Three proposed lower bounds for one electron and charges 2 and 3/4 at R = 1.6

In atomic units and in the continuum, h = −∇²/2 − 2/r₁ − 3/(4r₂), with the centres fixed 1.6 apart. E is its lowest level.
Test these claims.
(a) Give the centres 3/5 and 2/5 of the kinetic energy: E ≥ −2/(3/5) − (9/32)/(2/5).
(b) Each centre binds the electron by at most its own 1s energy, so E ≥ −2 − 9/32.
(c) The first atom has at least −2, and by Newton's theorem its cloud feels at most (3/4)/1.6 from the other centre, so E ≥ −2 − (3/4)/1.6.

Final and intermediate bounds are rounded outwards (lower ones down, upper ones up), with their coefficients and those of P rounded in the safe direction. Gaps come from the printed bounds.

1. A bound that holds. Put ξ = (r₁ + r₂)/1.6, η = (r₂ − r₁)/1.6, x = (1 − η)/2 and ψ = (ξ + c)^σ·e^(βη − pξ)P(x), with σ = 4.4/(2p) − 1. Then hψ/ψ + 2p²/1.6² = (GP/P − f)/(2r₁r₂), where y = 1/(ξ + c),
f = σ[2pc + σ + 1 − 2(p(c² − 1) + cσ)y + (σ − 1)(c² − 1)y²] and GP = x(1 − x)(4(p² − β²)P + 4βP′ − P″) + (1 − 2x)((2β − 2)P − P′).
By Barta's inequality, P > 0 and GP ≥ P·max f prove that h is at least −2p²/R², with R the distance between the centres. P comes from the power series, and a polynomial is nonnegative on [0, 1] if its coefficients' running sums are.
At p = 1.8, σ = 4.4/3.6 − 1 ≈ 0.22222, and c = 0.9 gives f ≤ 0.992 + 0.064y + 0.033y² ≤ 1.035 for 0 < y ≤ 1/1.9.
With β = 1.2, P = 1 − 0.64x + 0.61x² + 0.1x³ + 0.32x⁴ has GP − 1.035P = 0.005 + 0.0144x + 0.00465x² + 0.1125x³ + 7.1488x⁴ − 4.816x⁵ − 2.304x⁶, with running sums 0.005, 0.0194, 0.02405, 0.13655, 7.28535, 2.46935, 0.16535.
So E ≥ −2·1.8²/1.6² = −81/32 ≥ −2.5313.

2. A trial state. Take e^(−1.7ξ)Y with Y = 1 + 1.3η + 1.3η² + 0.6η³. The volume element is (ξ² − η²)dξ dη. So for charges Z₁ and Z₂ and a decay rate w in ξ, ⟨h⟩ = 2⟨w²(ξ² − 1) + (1 − η²)Y′²/Y² − R(Z₁ + Z₂)ξ − R(Z₁ − Z₂)η⟩/(R²⟨ξ² − η²⟩), with separate averages over ξ and η. The weight e^(−3.4ξ) on ξ > 1 gives ⟨ξ⟩ = 22/17 and ⟨ξ²⟩ = 509/289. Also
Y² = 1 + 2.6η + 4.29η² + 4.58η³ + 3.25η⁴ + 1.56η⁵ + 0.36η⁶ and (1 − η²)Y′² = 1.69 + 6.76η + 9.75η² + 2.6η³ − 8.2η⁴ − 9.36η⁵ − 3.24η⁶.
The weight Y² has mean 548/175 on |η| < 1, and gives ⟨η⟩ = 10529/16440, ⟨η²⟩ = 4451/8220 and ⟨(1 − η²)Y′²/Y²⟩ = 993/1096. So
⟨h⟩ ≈ 2(1.7²·0.76125 + 0.906022 − 4.4·1.29412 − 2·0.640450)/(1.6²(1.76125 − 0.541484)), and ⟨h⟩ ≤ −2.4780.

3. The claims.
(a) comes to −4.0365 (rounded down), and is sound. The best share for the first is 8/11, which gives −121/32.
(b) comes to −2.2813 (rounded down), and is false: the trial state lies at least 0.1967 below it. Each 1s energy uses the whole kinetic energy, and h has it only once.
(c) comes to −2.4688 (rounded down), and is false: the trial state lies at least 0.0092 below it. Newton's theorem needs a spherical cloud, and the electron can move towards the other centre.

Result: −2.5313 ≤ E ≤ −2.478. Relative to the trial state's total binding, 2.478, the gaps are 2.2% (local energy) and 62.9% (claim (a)).